Stability against breakup of charges (−1, −1, −1, −1, +4) of masses (2, 2, 2, 1.5, 1) in a plane

Five point charges move in a continuous plane, with H = Σ pᵢ²/2mᵢ + Σᵢ<ⱼ qᵢqⱼ/rᵢⱼ and ħ = 1. Particles 1 to 5 have charges −1, −1, −1, −1, +4 and masses 2, 2, 2, 1.5, 1. E is the bottom of the spectrum, at zero total momentum. No exclusion principle is imposed, as if identical particles were bosons or all had different internal states. Labels such as 15 name groups of particles. Is there a bound state, and by how much?

All bounds are rounded outwards (lower ones down, upper ones up). Percentages come from the printed numbers and, except the first trial function's, are rounded down.

By the HVZ theorem the continuum starts at the lowest breakup into two fragments. A trial energy proves binding only against lower bounds on those. A fragment with no attraction counts as 0, and a pair with attraction −g/r and ν = 1/mᵢ + 1/mⱼ has −2g²/ν. Triples are bounded below by a verified local energy (Barta) or by their pairs, and quadruples by a splitting into triples. Upper bounds come from Gaussians or from their own breakups. Rounded outwards:
15, 25, 35: g = 4, ν = 1.5, energy [−21.334, −21.333]
45: g = 4, ν = 5/3, energy −19.2
125, 135, 235: [−39.460, −39.363], at least 84% below its pair 15
145, 245, 345: [−37.156, −37.063], at least 73% below its pair 15
1235: [−54.081, −52.142]
1245, 1345, 2345: [−51.730, −50.016]

The breakups, up to symmetry, are:
fragments | their charges | energy
1235 + 4 | +1, −1 | [−54.081, −52.142]
1245 + 3 | +1, −1 | [−51.730, −50.016]
125 + 34 | +2, −2 | [−39.460, −39.363]
145 + 23 | +2, −2 | [−37.156, −37.063]
124 + 35 | −3, +3 | [−21.334, −21.333]
123 + 45 | −3, +3 | −19.2
1234 + 5 | −4, +4 | 0
The lowest is 1235 + 4. If the lowest breakup has oppositely charged fragments, their 1/r tail binds them. Here every breakup is of that type. So the system is bound whatever a trial function gives.

A first trial function is exp(−Σ aᵢⱼrᵢⱼ²), with a₁₅ = a₂₅ = a₃₅ = 6.9, a₄₅ = 2.5 and the rest zero. Its kinetic energy is Σaν ≈ (3 × 6.9 × 1.5 + 2.5 × 5/3) ≈ 35.2. Each ⟨1/r⟩ is √(2π/Ω), where Ω is the pair's resistance in a network of conductances aᵢⱼ: Ω₁₂ = Ω₁₃ = Ω₂₃ = 0.2899, Ω₁₄ = Ω₂₄ = Ω₃₄ = 0.5449, Ω₁₅ = Ω₂₅ = Ω₃₅ = 0.1449, Ω₄₅ = 0.4000. The potential energy is 3 × 4.655 + 3 × 3.396 − 12 × 6.585 − 4 × 3.963 ≈ −70.7. The total, about −35.5, is 34% short of −54.081.

Sums of such Gaussians, symmetrized and with every aᵢⱼ locally optimized as a random search adds terms, under a growing cap on their widths, give in ball arithmetic the upper bounds U. Margins are relative, and rounded down.
Gaussians | U | margin below −54.081 | below −52.142 (no proof) | seconds
1 | −47.8 | −11.7% | −8.33% | 0.02
4 | −56.0 | 3.54% | 7.39% | 0.08
12 | −57.5 | 6.32% | 10.2% | 0.4
35 | −57.855 | 6.97% | 10.9% | 1.4
100 | −57.894 | 7.05% | 11.0% | 4.8
300 | −57.899 | 7.05% | 11.0% | 34

U first passes −54.081 with four Gaussians. The system is bound, by at least 3.81. A separate splitting of H into triples gives E ≥ −63.02, so the binding energy is at most 10.9.

In the last trial state (⟨1/r⟩ is rounded so as to raise the energy, and ⟨r⟩ is uncertified):
pairs | qᵢqⱼ | ⟨1/r⟩ | ⟨r⟩ | ⟨r⟩ of the pair alone
12, 13, 23 | +1 | 6.0860 | 0.275 | –
14, 24, 34 | +1 | 5.3336 | 0.317 | –
15, 25, 35 | −4 | 9.8002 | 0.208 | 0.188
45 | −4 | 8.1135 | 0.256 | 0.208